H₅⁴⁺ as an even chain of five: a lower bound from the local energy, built term by term

An electron moves around these fixed nuclei, with positions (x, y, z) in bohr:
  1: charge 1 at (0, 0, −2)
  2: charge 1 at (0, 0, −1)
  3: charge 1 at (0, 0, 0)
  4: charge 1 at (0, 0, 1)
  5: charge 1 at (0, 0, 2)
E is the ground-state energy. In atomic units, without the constant repulsion between the nuclei, H = −∇²/2 + V, where V is the sum over the nuclei of −(charge)/(distance from the nucleus). Write Δ for ∇².
A variational calculation with many Gaussians gives E ≈ −3.3328 (computed). The task is to prove a lower bound without a basis set.

Terms that are alike share a coefficient, and are written as sums:
  Σ is over all the nuclei
  Σ_A is over nuclei 1 and 5
  Σ_B is over nuclei 2 and 4
  Σ_C is over nucleus 3
  Σ_K is over the pairs (1, 2) and (5, 4), 1.0 apart
  Σ_L is over the pairs (2, 3) and (4, 3), 1.0 apart
Inside a sum, a is the electron's distance from the first nucleus and b from the second. So |∇a| = 1 and Δa = 2/a, and c = ∇a·∇b is the cosine of the angle between the directions to the two nuclei. Also r² = x² + y² + z².

The local energy of φ = exp(−S) is
  W = Hφ/φ = V + ΔS/2 − |∇S|²/2.
For any state ψ, integration by parts gives ⟨ψ|H − W|ψ⟩ = ∫|∇ψ − ψ∇φ/φ|²/2 ≥ 0, so E ≥ inf W (Barta's inequality). Here S must be finite inside the region. It may have cusps, but no kink across a surface, which would add a delta function to W. W is concave in the coefficients of S, so optimizing them is a convex problem with one constraint for each configuration, and only a few constraints are active. Adding a multiple of f to S changes W at the rate Δf/2 − ∇S·∇f. It can raise the best bound by at most its coefficient times the sum of these rates, weighted by the active constraints' Lagrange multipliers. Limits are for ε → 0⁺. Where W diverges, the constraint is that its leading coefficient is not negative, and the rates are those of that coefficient. The rates use the printed coefficients. Multipliers and optimized values are only computed. The multipliers add up to 1, apart from those where W diverges, and negligible ones are left out. “Proved” means that W ≥ the bound was verified for all configurations by interval arithmetic on boxes, with 1/r as a coordinate far away, and with each pole bounded through its coefficient. Proved bounds are rounded down, and the gaps and their percentages come from the bounds and E as printed.

Start with S = α Σ_A(a) + β Σ_B(a) + γ Σ_C(a), a product of orbitals on all the nuclei. W's poles at the nuclei must not be negative, so α ≥ 1, β ≥ 1 and γ ≥ 1. But far away all the ∇a are parallel, so |∇S|² tends to at least 25, and the best bound is only −25/2. S needs each cusp only near its own nucleus.

Each new term comes from a scan of simple ones, with additive constants sized from the variational calculation. Every candidate in turn is added, with all the coefficients roughly optimized, and one is picked by how close its bound comes to the computed E, with a penalty for a long formula. The other candidates shown are sampled afterwards, favouring those that gain, but leaving out any that beat it or nearly tie. Pairs of the candidates shown are tried too, though some may be skipped. A pair is kept only if it looks clearly better than those tried that include the term picked and have no tiny coefficient. The search also tries dropping a term that it added earlier. These tries are reported only when they are adopted.

Round 1. About 170 candidates are tried for a term δf, including these:
  f = Σ_L((a − b)²), Δf = Σ_L(12 − 4a/b − 4b/a − 4c).
  f = Σ_L((a − b)²/(a + b)²), Δf = Σ_L(4(a − b)/(a(a + b)²) − 4(a − b)/(b(a + b)²) + 4(1 − c)/(a + b)² − 4(a − b)²/(a(a + b)³) − 4(a − b)²/(b(a + b)³) + 12(1 + c)(a − b)²/(a + b)⁴).
  f = z²/(0.2 + r²)², Δf = 2/(0.2 + r²)² − 28z²/(0.2 + r²)³ + 24r²z²/(0.2 + r²)⁴.
  f = ln(Σ_A(exp(−a)) + Σ_B(exp(−a)) + 1.5 Σ_C(exp(−a))).
  f = Σ_L(1/(a² + b²)), Δf = Σ_L(−12/(a² + b²)² + 8a²/(a² + b²)³ + 8b²/(a² + b²)³ + 16abc/(a² + b²)³).
  f = Σ_A(a²/(3 + a)), Δf = Σ_A(6/(3 + a) − 6a/(3 + a)² + 2a²/(3 + a)³).
With all the coefficients optimized again:
  f | best δ | bound
  Σ_L((a − b)²) | −0.35 | −4.44
  Σ_L((a − b)²/(a + b)²) | −0.25 | −4.67
  z²/(0.2 + r²)² | no gain (meaning under about 1% of what is left to gain)
  ln(Σ_A(exp(−a)) + Σ_B(exp(−a)) + 1.5 Σ_C(exp(−a))) | −1.8 | −3.40
  Σ_L(1/(a² + b²)) | no gain
  Σ_A(a²/(3 + a)) | −5.0 | −3.83
Keep ln(Σ_A(exp(−a)) + Σ_B(exp(−a)) + 1.5 Σ_C(exp(−a))), so that S = α Σ_A(a) + β Σ_B(a) + γ Σ_C(a) + δ ln(Σ_A(exp(−a)) + Σ_B(exp(−a)) + 1.5 Σ_C(exp(−a))).
With δ = −1.76, γ = −0.05, β = 0.174 and α = 0.144, E ≥ −3.399 is proved, which leaves a gap of 0.066 to the computed E.
At the optimum, the active constraints are:
  (1) (0.44, 0, 1.01), 0.44 from nucleus 4: multiplier 0.53
  (2) (0.78, 0, 0), 0.78 from nucleus 3: multiplier 0.42
  (3) (0, 0, 2.8), 0.80 from nucleus 5: multiplier 0.05
  (4) (ε, 0, 0), on nucleus 3: εW → γ − 0.598δ − 1 (to three digits), multiplier 0.27

Round 2. About 120 candidates are tried for a term ηf, including these:
  f = ln(Σ(1/(0.3 + a²))), for which, with m for the sum, ∇m = Σ((−2a/(0.3 + a²)²)∇a), Δm = Σ(8a²/(0.3 + a²)³ − 6/(0.3 + a²)²) and Δf = Δm/m − |∇m|²/m².
  f = Σ_L(ln(a² + b²)), Δf = Σ_L(12/(a² + b²) − 4a²/(a² + b²)² − 4b²/(a² + b²)² − 8abc/(a² + b²)²).
  f = Σ_A(ln(0.2 + a²)), Δf = Σ_A(6/(0.2 + a²) − 4a²/(0.2 + a²)²).
  f = Σ_B(ln(1 + a)), Δf = Σ_B(2/(a(1 + a)) − 1/(1 + a)²).
  f = Σ_L((a − b)²/(a + b)²).
  f = Σ_K(ab/(a + b)), Δf = Σ_K(2a/(b(a + b)) + 2b/(a(a + b)) + 2c/(a + b) − 2a(2 + c)/(a + b)² − 2b(2 + c)/(a + b)² + 4ab(1 + c)/(a + b)³).
  f = ln(Σ(1/(3 + a²))), for which, with m for the sum, ∇m = Σ((−2a/(3 + a²)²)∇a), Δm = Σ(8a²/(3 + a²)³ − 6/(3 + a²)²) and Δf = Δm/m − |∇m|²/m².
With all the coefficients optimized again:
  f | rates at (1), (2), (3), (4) | weighted sum | best η | bound
  ln(Σ(1/(0.3 + a²))) | −0.59, 1.1, 2.2, 0 | 0.26 | 0.0030 | −3.396
  Σ_L(ln(a² + b²)) | −0.52, −1.9, −3.0, 0 | −1.2 | −0.022 | −3.388
  Σ_A(ln(0.2 + a²)) | 0.46, −0.58, −3.6, 0 | −0.18 | −0.085 | −3.387
  Σ_B(ln(1 + a)) | 0.25, −0.36, −1.2, 0 | −0.079 | −0.50 | −3.377
  Σ_L((a − b)²/(a + b)²) | 0.49, 0.74, 0.12, −8.0 | −1.6 | −0.00080 | −3.396
  Σ_K(ab/(a + b)) | 0.081, −0.23, −1.8, 0 | −0.14 | −0.069 | −3.395
  ln(Σ(1/(3 + a²))) | −0.18, 0.11, 0.70, 0 | −0.014 | no gain
Keep Σ_B(ln(1 + a)), so that S = α Σ_A(a) + β Σ_B(a) + γ Σ_C(a) + δ ln(Σ_A(exp(−a)) + Σ_B(exp(−a)) + 1.5 Σ_C(exp(−a))) + η Σ_B(ln(1 + a)).
With η = −0.5, δ = −2.1, γ = −0.243, β = 0.503 and α = −0.133, E ≥ −3.378 is proved, which leaves a gap of 0.045.
At the optimum, the active constraints are:
  (1) (0.64, 0, 1.03), 0.64 from nucleus 4: multiplier 0.77
  (2) (0.33, 0, 0), 0.33 from nucleus 3: multiplier 0.21
  (3) (0.1/ε, 0, 1/ε), far away: multiplier 0.02
  (4) (ε, 0, 1), on nucleus 4: εW → β − 0.475δ + η − 1 (to three digits), multiplier 0.22

Round 3. About 110 candidates are tried for a term ζf, including these:
  f = Σ_K(ln(2 + (a − b)²)), Δf = Σ_K(4(a − b)/(a(2 + (a − b)²)) − 4(a − b)/(b(2 + (a − b)²)) + 4(1 − c)/(2 + (a − b)²) + 8(a − b)²(c − 1)/(2 + (a − b)²)²).
  f = Σ_L(ln(0.2 + (a − b)²)), Δf = Σ_L(4(a − b)/(a(0.2 + (a − b)²)) − 4(a − b)/(b(0.2 + (a − b)²)) + 4(1 − c)/(0.2 + (a − b)²) + 8(a − b)²(c − 1)/(0.2 + (a − b)²)²).
  f = Σ_L(ln(2 + (a − b)²)), Δf = Σ_L(4(a − b)/(a(2 + (a − b)²)) − 4(a − b)/(b(2 + (a − b)²)) + 4(1 − c)/(2 + (a − b)²) + 8(a − b)²(c − 1)/(2 + (a − b)²)²).
  f = Σ_L(ln(a² + b²)).
With all the coefficients optimized again:
  f | rates at (1), (2), (3), (4) | weighted sum | best ζ | bound
  Σ_K(ln(2 + (a − b)²)) | 0.52, −0.35, 0, −0.67 | 0.18 | 0.073 | −3.365
  Σ_L(ln(0.2 + (a − b)²)) | −1.6, −6.6, 0, −1.7 | −3.0 | −0.0028 | −3.371
  Σ_L(ln(2 + (a − b)²)) | −0.0028, −0.76, 0, −0.67 | −0.31 | −0.065 | −3.359
  Σ_L(ln(a² + b²)) | −1.8, 3.3, 0, 0 | −0.69 | −0.013 | −3.370
Keep Σ_L(ln(2 + (a − b)²)), so that S = α Σ_A(a) + β Σ_B(a) + γ Σ_C(a) + δ ln(Σ_A(exp(−a)) + Σ_B(exp(−a)) + 1.5 Σ_C(exp(−a))) + η Σ_B(ln(1 + a)) + ζ Σ_L(ln(2 + (a − b)²)).
With ζ = −0.065, η = −0.52, δ = −1.89, γ = −0.197, β = 0.58 and α = −0.132, E ≥ −3.36 is proved, which leaves a gap of 0.027.

So far, S = −0.132 Σ_A(a) + 0.58 Σ_B(a) − 0.197 Σ_C(a) − 1.89 ln(Σ_A(exp(−a)) + Σ_B(exp(−a)) + 1.5 Σ_C(exp(−a))) − 0.52 Σ_B(ln(1 + a)) − 0.065 Σ_L(ln(2 + (a − b)²))
gives E ≥ −3.36. The gap is 0.82% of the binding energy, −E.

The search went further. Those steps are left out, as each gained little or was not proved, but they did lead to a better bound. The best one proved is E ≥ −3.357, which leaves a gap of 0.024, and comes from
  S = −0.148 Σ_A(a) + 0.608 Σ_B(a) − 0.23 Σ_C(a) − 1.9 ln(Σ_A(exp(−a)) + Σ_B(exp(−a)) + 1.5 Σ_C(exp(−a))) − 0.56 Σ_B(ln(1 + a)) − 0.075 Σ_L(ln(2 + (a − b)²)) + 0.02 ln(1 + r²).